Two bosons in a triple well, in one dimension

Two bosons (ħ = m = 1) move in the continuum on the whole line, in the potential v(x) = −3 exp(−(x + 2)²) − 3 exp(−x²) − 3 exp(−(x − 2)²). They have the Gaussian repulsion w(r) = 0.5 exp(−r²). E is the lowest level, and E′ the second level.

Bounds, including those on v, orbital energies and Onsager's cost, are rounded outwards (lower ones down, upper ones up). Gaps come from the printed numbers.

Cutting the line at ±7 with Neumann conditions can only lower E, and v ≥ −0.001 outside. With one or two particles out there, their repulsion dropped and the rest bounded as below, the energy is at least −2.555 − 0.001 = −2.556 or −2 × 0.001 = −0.002. So a lower bound for |x| < 7 holds on the whole line, up to −2.556.

Inside the cuts, orbitals 1 to 4 have energies of at least −2.555, −2.211, −1.786, −0.813. Dropping w gives E ≥ −2 × 2.555 = −5.110.

Onsager: w is positive definite, so the two particles with countercharges 0.4, 0.9 and 0.4 at −2, 0 and 2 have energy ≥ 0, self-terms included. In place of their repulsion, v gains 0.4w(|x + 2|) + 0.9w(|x|) + 0.4w(|x − 2|), at a cost of ½(2 + 0.4² + 0.9² + 0.4²)w(0) + 0.72w(2) + 0.16w(4) ≤ 0.790. The new levels inside the cuts give E ≥ −2 × 2.261 − 0.790 = −5.312, worse than dropping w.

A preliminary trial state gives E ≤ −4.94. Bazley's inequality w ≥ P[P(w + c)⁻¹P]⁻¹P − c holds for any projection P and shift c > 0. If P keeps the orbital products with energy under the cutoff −4.94 + c, all others stay at or above −4.94, and a finite matrix gives the bound. For the orbitals (1,1) alone, ⟨w⟩ ≈ 0.192 would become 1/1.545 − 0.5 ≈ 0.147 at c = 0.5. The cutoff −4.44 keeps (1,1) and (1,2), where 1/(w + 0.5) ≈ [[1.545, 0], [0, 1.508]]. From unrounded entries and orbital energies, H becomes [[−4.963, 0], [0, −4.602]], which gives −4.963. The final trial state's main configurations in the first eight orbitals have these uncertified weights.
orbitals | energy | in that matrix's lowest state | in the final trial state
(1,1) | −2 × 2.555 = −5.110 | 1.0000 | 0.9643
(2,2) | −2 × 2.211 = −4.422 | left out | 0.0186
(1,3) | −2.555 − 1.786 = −4.341 | left out | 0.0139
(3,3) | −2 × 1.786 = −3.572 | left out | 0.0023
(2,4) | −2.211 − 0.813 = −3.024 | left out | 0.0006
all others | – | under 0.0005 | 0.0003

Rayleigh–Ritz with walls at ±7 gives upper bounds, and gaps are relative to w's effect, 0.162.
c | cutoff | Neumann states | lower | upper | gap | time
0.5 | −4.44 | 2 | −4.963 | −4.917 | 28% | 20 ms
1.5 | −3.44 | 6 | −4.9496 | −4.9453 | 2.7% | 20 ms
3 | −1.94 | 17 | −4.9480 | −4.9468 | 0.74% | 20 ms
5 | 0.06 | 42 | −4.94774 | −4.94756 | 0.11% | 30 ms
10 | 5.06 | 128 | −4.9476987 | −4.9476921 | 0.0041% | 50 ms
At the fixed cutoff 0.06, c = 0.25 gives −4.950017, c = 2.5 gives −4.947899, c = 5 gives −4.947735 and c = 5.5 gives only the omitted states' 0.06 − 5.5 = −5.44. Altogether −4.9476987 ≤ E ≤ −4.9476921.

The same method encloses the other states.
state | bound without w (inside the cuts) | main orbitals and weight | lower | upper | minus E
second level | −4.766 | (1,2), 97% | −4.5833215 | −4.5833144 | [0.3643706, 0.3643843]
third level | −4.422 | (2,2), 79% | −4.303236 | −4.303221 | [0.6444561, 0.6444777]

Other repulsions give:
w | E | E′ − E
0.05 exp(−r²) | [−5.09088, −5.09087] | [0.34591, 0.34593]
0.125 exp(−r²) | [−5.06365, −5.06363] | [0.34847, 0.34850]
0.25 exp(−r²) | [−5.02127, −5.02126] | [0.35320, 0.35322]
0.75 exp(−r²) | [−4.88808, −4.88806] | [0.37756, 0.37759]